Bounds on the spin states of a linear σ bridge between a t₂g² ion with an empty e_g orbital and an e_g² ion

The cluster has seven orbitals and six electrons, with model parameters in eV:
- ion A: orbitals xz, yz, xy and z² at ε = −2.2, with z² raised by 1.5; U = 5, J = 0.8
- ligand L: orbital z at ε = −4; U = 4
- ion B: orbitals z² and x²−y² at ε = −4.4; U = 5, J = 0.8
Each atom has Σ εᵢnᵢ + U Σ nᵢ↑nᵢ↓, plus Kanamori's (U − 5J/2)nᵢnⱼ − 2J Sᵢ·Sⱼ + J(c†ᵢ↑c†ᵢ↓cⱼ↓cⱼ↑ + h.c.) for each pair of its orbitals. The hopping −t Σσ (c†ᵢσ cⱼσ + h.c.) has t = 1.2 for A(z²)–L(z) and B(z²)–L(z).

E(S) is this finite model's lowest energy with total spin S, measured from −12 eV, the rounded minimum without hopping. Which spin is lowest, and how much of the Hilbert space does a proof need?

Bounds are rounded outwards (lower ones down, upper ones up, after a tiny safety margin that can shift even round values). Unless stated otherwise, differences and percentages come from the printed numbers.

Write n(s) for an atom with n electrons and spin s. The atomic multiplets used below are
- A: 2(1) at −1.8; 2(0) at −0.2; 3(3/2) at 2.7; 3(1/2) at 5.1; 4(1) at 14
- L: 0(0) at 0; 1(1/2) at −4; 2(0) at −4
- B: 1(1/2) at −4.4; 2(1) at −6.2; 2(0) at −4.6; 3(1/2) at −2.2

Sort the states of spin S into classes by the multiplet on each atom. If a state's parts have lengths xₖ, then ⟨H⟩ ≥ Σ fₖxₖ² − 2Σ τₖₗxₖxₗ, where fₖ is class k's atomic energy and τₖₗ, for l < k, is the norm of the hopping between two classes. So this comparison matrix's lowest eigenvalue bounds E(S) from below. H also conserves the parity of the electron count in each of {A(z²), L(z), B(z²)}, A(xz), A(yz), A(xy) and B(x²−y²), so each parity sector can have its own matrix, and E(S) is at least the least of their bounds. Numerically a lowest state lies in (odd, odd, even, odd, odd) for S = 0 and 2 and (odd, odd, odd, even, odd) for S = 1. There the matrix has 18 classes for S = 0, 25 classes for S = 1 and 12 classes for S = 2, of which the table lists the main ones.

class | A L B | f | τ to earlier rows, S = 0 | τ to earlier rows, S = 1 | τ to earlier rows, S = 2 | x² at the bound, S = 2 | true weight
1 | 2(1) 2(0) 2(1) | 0 | – | – | – | 0.845 | 0.854
2 | 2(0) 2(0) 2(1) | 1.6 | no such state | – | no such state | – | –
3 | 2(1) 2(0) 2(0) | 1.6 | no such state | – | no such state | – | –
4 | 2(1) 1(1/2) 3(1/2) | 4 | 1.20 to 1 | 1.20 to 1, 1.20 to 3 | 1.20 to 1 | 0.058 | 0.058
5 | 3(3/2) 1(1/2) 2(1) | 4.5 | 1.39 to 1 | 1.39 to 1 | 1.39 to 1 | 0.076 | 0.069
6 | 2(0) 1(1/2) 3(1/2) | 5.6 | – | 1.20 to 2 | no such state | – | –
7 | 3(3/2) 1(1/2) 2(0) | 6.1 | no such state | 1.39 to 3 | – | 0.0002 | 0.0001
8 | 3(3/2) 2(0) 1(1/2) | 6.3 | no such state | 1.47 to 5, 0.849 to 7 | 1.47 to 5, 0.849 to 7 | 0.003 | 0.002
9 | 3(1/2) 1(1/2) 2(1) | 6.9 | 0.980 to 1 | 0.980 to 1, 1.70 to 2 | 0.980 to 1 | 0.014 | 0.014
10 | 3(1/2) 1(1/2) 2(0) | 8.5 | – | 0.980 to 3 | no such state | – | –
11 | 3(1/2) 2(0) 1(1/2) | 8.7 | 1.47 to 9, 0.849 to 10 | 1.47 to 9, 0.849 to 10 | no such state | – | –
12 | 3(3/2) 0(0) 3(1/2) | 12.5 | no such state | 1.20 to 4, 1.47 to 5, 0.849 to 7 | 1.20 to 4, 1.47 to 5, 0.849 to 7 | 0.003 | 0.002
13 | 3(1/2) 0(0) 3(1/2) | 14.9 | 1.20 to 4, 1.20 to 6, 1.47 to 9, 0.849 to 10 | 1.20 to 4, 1.20 to 6, 1.47 to 9, 0.849 to 10 | no such state | – | –
14 | 4(1) 0(0) 2(1) | 19.8 | 1.34 to 5, 0.951 to 9 | 1.34 to 5, 0.951 to 9 | 1.34 to 5, 0.951 to 9 | 0.0006 | 0.0005
the rest | … | … | … | … | … | 0.00008 | 0.00007

With their entries unrounded, the whole matrices' lowest eigenvalues are at least −0.8173, −0.9564 and −0.8552. Next, keep all states below a cut in f. Alone they give an upper bound. Keeping their coupling to the rest, whose own block is replaced by floors from its comparison matrix, gives a lower bound. For S = 2 the cuts keep 3, 6, 35, 66 and 99 of 140 states. The last row is a verified diagonalization, and the others took 3.6 s in all.

method | E(0) | E(1) | E(2)
classes by charge alone | ≥ −1.471 | ≥ −1.520 | ≥ −1.208
classes by multiplet | ≥ −0.818 | ≥ −1.010 | ≥ −0.857
classes by multiplet and parity | ≥ −0.818 | ≥ −0.957 | ≥ −0.856
cut at 1 eV | [−0.818, 0.001] | [−0.957, 0.001] | [−0.856, 0.001]
cut at 3 eV | [−0.818, 0.001] | [−0.957, 0.001] | [−0.856, 0.001]
cut at 6 eV | [−0.818, −0.678] | [−0.879, −0.678] | [−0.856, −0.678]
cut at 10 eV | [−0.817, −0.791] | [−0.840, −0.794] | [−0.847, −0.798]
cut at 16 eV | [−0.817, −0.806] | [−0.823, −0.811] | [−0.835, −0.822]
all states | [−0.8170, −0.8169] | [−0.8228, −0.8227] | [−0.8342, −0.8341]

For S = 2 the multiplet bound in the sector shown misses the last row's upper end by 0.0211 eV, or 2.5% of |E(2)|, which measures the gain from hopping. Making the true state's couplings between classes all negative accounts for <0.1% of the unrounded slack; that part is interference around loops of classes. The ground state is a quintet, as the same diagonalization puts the spins not shown at or above 2.86 eV, and the triplet is 11.3 to 11.5 meV higher. Given its upper bound, the rows down to the cut at 16 eV already exclude the other spins shown. Comparing the bounds by multiplet and parity with each other would wrongly favour S = 1. Successive intervals from S = 0 are in the ratio 1 : 1.97, where a Heisenberg coupling gives 1 : 2 and pure double exchange gives equal ones.

With every hopping scaled, the bound by multiplet and parity and a numerical eigenvector give these brackets.

factor | E(0) | E(1) | E(2) | width/|E(2)|
0.25 | [−0.05731, −0.05730] | [−0.05809, −0.05733] | [−0.05753, −0.05740] | 0.23%
0.5 | [−0.22306, −0.22304] | [−0.235, −0.223] | [−0.2263, −0.2245] | 0.80%
1.5 | [−1.6587, −1.6557] | [−2.123, −1.676] | [−1.789, −1.715] | 4.3%
2 | [−2.670, −2.656] | [−3.602, −2.703] | [−2.939, −2.786] | 5.5%